Energy bounds for the spin-½ Heisenberg chain with bonds from the substitution A → AAB, B → ABA

An infinite chain has spins Sₙ of length ½ (ħ = 1). A bond of type A adds Sₙ·Sₙ₊₁ to H, and one of type B adds −0.5 Sₙ·Sₙ₊₁. The letters are those of the infinite word that A → AAB, B → ABA generates. Bound the ground-state energy per site, e.

Bounds are rounded outwards (lower ones down, upper ones up). Gaps come from the printed bounds.

The word begins AABAABABAAABAABABAAABABA. The letter counts transform by [[2, 2], [1, 1]], with leading eigenvalue 3, so A and B have frequencies 2/3 and 1/3. Counting longer words in the substituted ones gives theirs likewise. Share each term equally among the windows of three spins that hold it. H is the sum of the windows' operators, so e is at least the mean of their lowest levels.

bonds | frequency | operator | lowest level
AA | 1/3 | 0.5 S₁·S₂ + 0.5 S₂·S₃ | −0.5
AB | 1/3 | 0.5 S₁·S₂ − 0.25 S₂·S₃ | −(1 + 2√7)/16 ≈ −0.39322
BA | 1/3 | −0.25 S₁·S₂ + 0.5 S₂·S₃ | −(1 + 2√7)/16 ≈ −0.39322

So e ≥ −0.4289.

On four spins equal shares give −0.4231. Shares may depend on the word, if they still add up along the chain. These optimized and rounded ones do better:

bonds | frequency | operator | lowest level
AAA | 1/9 | 0.35 S₁·S₂ + 0.3 S₂·S₃ + 0.35 S₃·S₄ | −(5 + √37)/20 ≈ −0.5541
AAB | 2/9 | 0.35 S₁·S₂ + 0.65 S₂·S₃ − 0.25 S₃·S₄ | −0.5637
ABA | 1/3 | 0 | 0
BAA | 2/9 | −0.25 S₁·S₂ + 0.65 S₂·S₃ + 0.35 S₃·S₄ | −0.5637
BAB | 1/9 | −0.25 S₁·S₂ + S₂·S₃ − 0.25 S₃·S₄ | −(1 + 2√7)/8 ≈ −0.7864

So e ≥ −0.3995.

On five spins equal shares give −0.4091. These optimized and rounded ones do better:

bonds | frequency | operator | lowest level
AAAB | 1/9 | 0.25 S₁·S₂ + 0.5 S₂·S₃ + 0.75 S₃·S₄ − 0.25 S₄·S₅ | −0.8255
AABA | 2/9 | 0 | 0
ABAA | 2/9 | 0 | 0
ABAB | 1/9 | −0.25 S₂·S₃ + 0.5 S₃·S₄ | −(1 + 2√7)/16 ≈ −0.3932
BAAA | 1/9 | −0.25 S₁·S₂ + 0.75 S₂·S₃ + 0.5 S₃·S₄ + 0.25 S₄·S₅ | −0.8255
BAAB | 1/9 | −0.25 S₁·S₂ + S₂·S₃ + S₃·S₄ − 0.25 S₄·S₅ | −(2 + 3√5)/8 ≈ −1.0885
BABA | 1/9 | 0.5 S₂·S₃ − 0.25 S₃·S₄ | −(1 + 2√7)/16 ≈ −0.3932

So e ≥ −0.3918.

From above, cut the chain into blocks in symmetrized ground states, so that cut bonds average to zero. For example, open blocks have ground energies −0.750 for A, −0.125 for B, −1.616 for AAA, −1.094 for AAB, −1.521 for ABA and −0.866 for BAB. Optimized cuts give e ≤ −0.337 for blocks of up to 2 spins, −0.373 for 4, −0.3791 for 6, −0.3800 for 8, −0.3812 for 10, −0.3817 for 12 and −0.3821 for 14. With up to six, the main blocks are ABAAA (30% of the spins), AABAA (22%) and AABA (18%). After 6 substitutions A and B become blocks of 729 and 729 spins that tile the chain with the frequencies of A and B. On them, matrix-product states of bond dimension 16 have energies of at most −279.506 and −280.018, so the mean energy over the mean length gives e ≤ −0.38364.

In the optimized lower bounds below, each window may pass to the next any operator on their common spins, which can beat the shares printed above. A gap is the distance to −0.38364, as a fraction of |e| ≈ 0.38364.

spins | words | equal shares | gap | optimized | gap | time
3 | 3 | −0.4289 | 12% | −0.4289 | 12% | 0.1 s
4 | 5 | −0.4231 | 10% | −0.3994 | 4.1% | 0.2 s
5 | 7 | −0.4091 | 6.6% | −0.3899 | 1.6% | 0.4 s
6 | 9 | −0.407 | 6.1% | −0.3885 | 1.3% | 0.7 s
7 | 11 | −0.402 | 4.8% | −0.3849 | 0.33% | 2 s
8 | 13 | −0.400 | 4.3% | −0.38447 | 0.22% | 8 s

Hence −0.38447 ≤ e ≤ −0.38364. The lower bound comes from the optimized windows of eight spins in this table, by a separate certificate that is not printed.